Blume–Capel model on the triangular lattice, with J₁, J₂, J₃, J₄, h and D

The infinite triangular lattice consists of the integer points (x, y), with metric R² = x² + xy + y². Each site has a spin S = 0 or ±1, and H = Σ J SᵢSⱼ + Σ D Sᵢ² − Σ h Sᵢ, counting each pair once, with couplings labelled by symmetry class.

class | R² | example | pairs per site
1 | 1 | (0,0) to (1,0) | 3
2 | 3 | (0,0) to (1,1) | 3
3 | 4 | (0,0) to (2,0) | 3
4 | 7 | (0,0) to (2,1) | 6

Bound the ground-state energy per site, E₀, for (J₁, J₂, J₃, J₄, h, D) = (10, 2, −4, 1, 81, 18), (5, 2, 1, −1, 35, 14) and (5, 3, 2, 1, 63, 4).

With spatial averages M = ⟨S⟩, Q = ⟨S²⟩ and C = ⟨SᵢSⱼ⟩, the energy per site is E = 3J₁C₁ + 3J₂C₂ + 3J₃C₃ + 6J₄C₄ − hM + DQ. An inequality that holds in every state of a small cluster can be averaged over all the cluster's symmetry images. That makes it a linear constraint on these moments in any configuration, periodic or not. Below, a, b, c, … are the values on a cluster's sites, in order, and brackets give the classes of their pairs. Each step adds a constraint that the last optimum violates, and minimizes E again. The steps were picked from a wider search, with the final certificate known.

For (10, 2, −4, 1, 81, 18), E = −81M + 18Q + 30C₁ + 6C₂ − 12C₃ + 6C₄. Term by term, E ≥ −135 at the moments (M, Q, C₁, C₂, C₃, C₄) = (1, 0, −1, −1, 1, −1).
On the site a (0,0), the integer N = a has ⟨N⟩ = M and ⟨N²⟩ = Q, so N(N−1) ≥ 0 gives L₁ = −M + Q ≥ 0. It was −1 at the last optimum; now linear programming gives E ≥ −117 at (1, 1, −1, −1, 1, −1).
On (0,0), (1,0) [in class 1], −a − b + ab ≥ −1 in all 3² states, so L₂ = 1 − 2M + C₁ ≥ 0. It was −2; now E ≥ −57 at (1, 1, 1, −1, 1, −1).
On (0,0), (2,1) [in class 4], −a − b + ab ≥ −1 in all 3² states, so L₃ = 1 − 2M + C₄ ≥ 0. It was −2; now E ≥ −54 at (0, 0, −1, −1, 1, −1).
On (0,0), (2,0) [in class 3], (a−b)(a−b−1) ≥ 0 gives L₄ = Q − C₃ ≥ 0. It was −1; now E ≥ −45 at (1, 1, 1, −1, 1, 1).
On (0,0), (1,1) [in class 2], −a − b + ab ≥ −1 in all 3² states, so L₅ = 1 − 2M + C₂ ≥ 0. It was −2; now E ≥ −42 at (0, 0, −1, −1, 0, −1).
On the rhombus a (0,0), b (1,0), c (0,1), d (1,1) [ab, ac, bc, bd, cd in class 1; ad in 2], N = a+b+c+d has ⟨N⟩ = 4M and ⟨N²⟩ = 4Q + 10C₁ + 2C₂, so (N−2)(N−3) ≥ 0 gives L₆ = 3 − 10M + 2Q + 5C₁ + C₂ ≥ 0. It was −3; now E ≥ −141/4 at (3/4, 3/4, 1/2, 1/2, 3/4, 1/2).
The certificate is E + 141/4 = (3/2)L₁ + (75/4)L₂ + 6L₃ + 12L₄ + (15/4)L₅ + (9/4)L₆, in which no term is negative. From above, a search of periodic cells suggests S = 0 at (0,0); otherwise S = +1, with periods (2,0), (0,2) (4-site 2×2 cell). Per cell SᵢSⱼ sums to 6 over 12, 6 over 12, 9 over 12 and 12 over 24 pairs, which matches the optimum, so E₀ = −141/4.
Relative to the ordering energy (a uniformly random configuration’s energy minus this one’s), 12 + 141/4 = 189/4, the gap went 211%, 173%, 46%, 40%, 21%, 14%, 0, and dropping one constraint reopens it to 1.6% (L₁), 7.9% (L₂), 21% (L₃), 6.3% (L₄), 7.9% (L₅) or 14% (L₆). The simpler choice of S = +1 everywhere has moments (1, 1, 1, 1, 1, 1), so the certificate's nonzero term is L₆ = 1, and it lies (9/4)·1 = 9/4 above the lower bound.

For (5, 2, 1, −1, 35, 14), E = −35M + 14Q + 15C₁ + 6C₂ + 3C₃ − 6C₄. With L₁ to L₆, E ≥ −21 at (0, 0, −2/5, −1, −1, 1).
On (1,0), (3,1), (0,2) [ac in 2; ab, bc in 4], (a−b+c)(a−b+c−1) ≥ 0 gives L₇ = −M + 3Q + 2C₂ − 4C₄ ≥ 0. It was −6; now E ≥ −12 at (3/4, 3/4, 1/2, 1/2, −1, 5/8).
On a (0,0), b (1,0), c (2,0), d (0,1), e (1,1), f (0,2) [ab, ad, bc, bd, be, ce, de, df, ef in 1; ae, bf, cd in 2; ac, af, cf in 3], N = a+b+c+d+e+f has ⟨N⟩ = 6M and ⟨N²⟩ = 6Q + 18C₁ + 6C₂ + 6C₃, so (N−3)(N−4) ≥ 0 gives L₈ = 2 − 7M + Q + 3C₁ + C₂ + C₃ ≥ 0. It was −3/2; now E ≥ −54/5 at (0, 0, −4/5, 1, −3/5, 1/2).
On (0,0), (2,1), (1,2) [bc in 1; ab, ac in 4], (b+c−a)(b+c−a−1) ≥ 0 gives L₉ = −M + 3Q + 2C₁ − 4C₄ ≥ 0. It was −18/5; now E ≥ −9 at (0, 0, −1/2, −1/2, 0, −1/4).
On a (1,0), b (3,0), c (0,1), d (0,2), e (2,2) [ac, cd in 1; ad, be in 2; ab, de in 3; ae, bc, bd, ce in 4], N = a−b+c+d−e has ⟨N⟩ = M and ⟨N²⟩ = 5Q + 4C₁ + 4C₂ − 4C₃ − 8C₄, so N(N−1) ≥ 0 gives L₁₀ = −M + 5Q + 4C₁ + 4C₂ − 4C₃ − 8C₄ ≥ 0. It was −2; now E ≥ −42/5 at (0, 0, −2/5, −2/5, −2/5, −1/5).
On the centred hexagon a (1,0), b (2,0), c (0,1), d (1,1), e (2,1), f (0,2), g (1,2) [ab, ac, ad, bd, be, cd, cf, de, df, dg, eg, fg in 1; ae, af, bc, bg, cg, ef in 2; ag, bf, ce in 3], N = a+b+c+d+e+f+g has ⟨N⟩ = 7M and ⟨N²⟩ = 7Q + 24C₁ + 12C₂ + 6C₃, so (N−3)(N−4) ≥ 0 gives L₁₁ = 12 − 49M + 7Q + 24C₁ + 12C₂ + 6C₃ ≥ 0. It was −24/5; now E ≥ −54/7 at (4/7, 4/7, 2/7, 2/7, 2/7, 3/7).
The certificate is E + 54/7 = (40/7)L₁ + (3/14)L₇ + 3L₈ + (6/7)L₉ + (3/14)L₁₀ + (1/7)L₁₁. Take S = 0 where 2x − y ≡ 0, 1, 3 mod 7; otherwise S = +1 (7-site √7×√7 cell). Per cell SᵢSⱼ sums to 6 over 21, 6 over 21, 6 over 21 and 18 over 42 pairs, which matches the optimum, so E₀ = −54/7.
Relative to the ordering energy, 28/3 + 54/7 = 358/21, the gap went 78%, 25%, 18%, 7.5%, 4.0%, 0, and dropping one constraint reopens it to 14% (L₁), 0.50% (L₇), 7.5% (L₈), 16% (L₉), 0.50% (L₁₀) or 4.0% (L₁₁). As Q = 4/7 + (23/21)L₁ − (1/14)L₇ − L₈ + (3/14)L₉ − (1/14)L₁₀ + (5/42)L₁₁, any configuration within ε of E₀ has 4/7 − (1/3)ε ≤ Q ≤ 4/7 + (5/6)ε.

For (5, 3, 2, 1, 63, 4), E = −63M + 4Q + 15C₁ + 9C₂ + 6C₃ + 6C₄. With L₁ to L₁₁, E ≥ −29 at (1, 1, 1, 1, 0, 1).
On the sites of L₄, −a − b + ab ≥ −1 in all 3² states, so L₁₂ = 1 − 2M + C₃ ≥ 0. It was −1; now E ≥ −105/4 at (3/4, 3/4, 1/2, 1/2, 1/2, 1/2).
On the sites of L₁₁, N = a+b+c+d+e+f+g has ⟨N⟩ = 7M and ⟨N²⟩ = 7Q + 24C₁ + 12C₂ + 6C₃, so (N−4)(N−5) ≥ 0 gives L₁₃ = 20 − 63M + 7Q + 24C₁ + 12C₂ + 6C₃ ≥ 0. It was −1; now E ≥ −361/14 at (11/14, 11/14, 4/7, 4/7, 4/7, 4/7).
On a (3,−1), b (0,0), c (1,0), d (2,0), e (0,1), f (2,1), g (1,2) [ad, bc, be, cd, ce, df, fg in 1; ac, af, cf, de, dg, eg in 2; bd, cg, ef in 3; ab, ae, ag, bf, bg in 4], N = a+b+c+d+e+f+g has ⟨N⟩ = 7M and ⟨N²⟩ = 7Q + 14C₁ + 12C₂ + 6C₃ + 10C₄, so (N−5)(N−6) ≥ 0 gives L₁₄ = 30 − 77M + 7Q + 14C₁ + 12C₂ + 6C₃ + 10C₄ ≥ 0. It was −1; now E ≥ −179/7 at (5/7, 1, 3/7, 3/7, 3/7, 3/7).
The certificate is E + 179/7 = (24/7)L₂ + (27/7)L₃ + (15/7)L₅ + (18/7)L₁₂ + (5/14)L₁₃ + (3/14)L₁₄. Take S = −1 at (0,0); otherwise S = +1, with periods (3,0), (0,3) (9-site 3×3 cell). Per cell SᵢSⱼ sums to 15 over 27, 15 over 27, 15 over 27 and 30 over 54 pairs, and the moments are (7/9, 1, 5/9, 5/9, 5/9, 5/9), so −179/7 ≤ E₀ ≤ −25. The gap, (5/14)·(4/3) + (3/14)·(4/9) = 4/7, comes from L₁₃ = 4/3 and L₁₄ = 4/9. The search did not close it.
Relative to the ordering energy, 8/3 + 25 = 83/3, the gap went 14%, 4.5%, 2.8%, 2.1%, and dropping one constraint widens it to 3.1% (L₂), 2.7% (L₃), 5.8% (L₁₂), 2.9% (L₁₃) or 2.8% (L₁₄). Dropping just L₅ costs nothing. The simpler choice of S = 0 at (0,0); otherwise S = +1, with periods (2,0), (0,2) (4-site 2×2 cell) has moments (3/4, 3/4, 1/2, 1/2, 3/4, 1/2), so the certificate's nonzero terms are L₁₂ = 1/4 and L₁₃ = 1/2, and it lies (18/7)·(1/4) + (5/14)·(1/2) = 23/28 above the lower bound.

The searches whose results were kept took 0.1 s, with candidate clusters and inequalities already listed.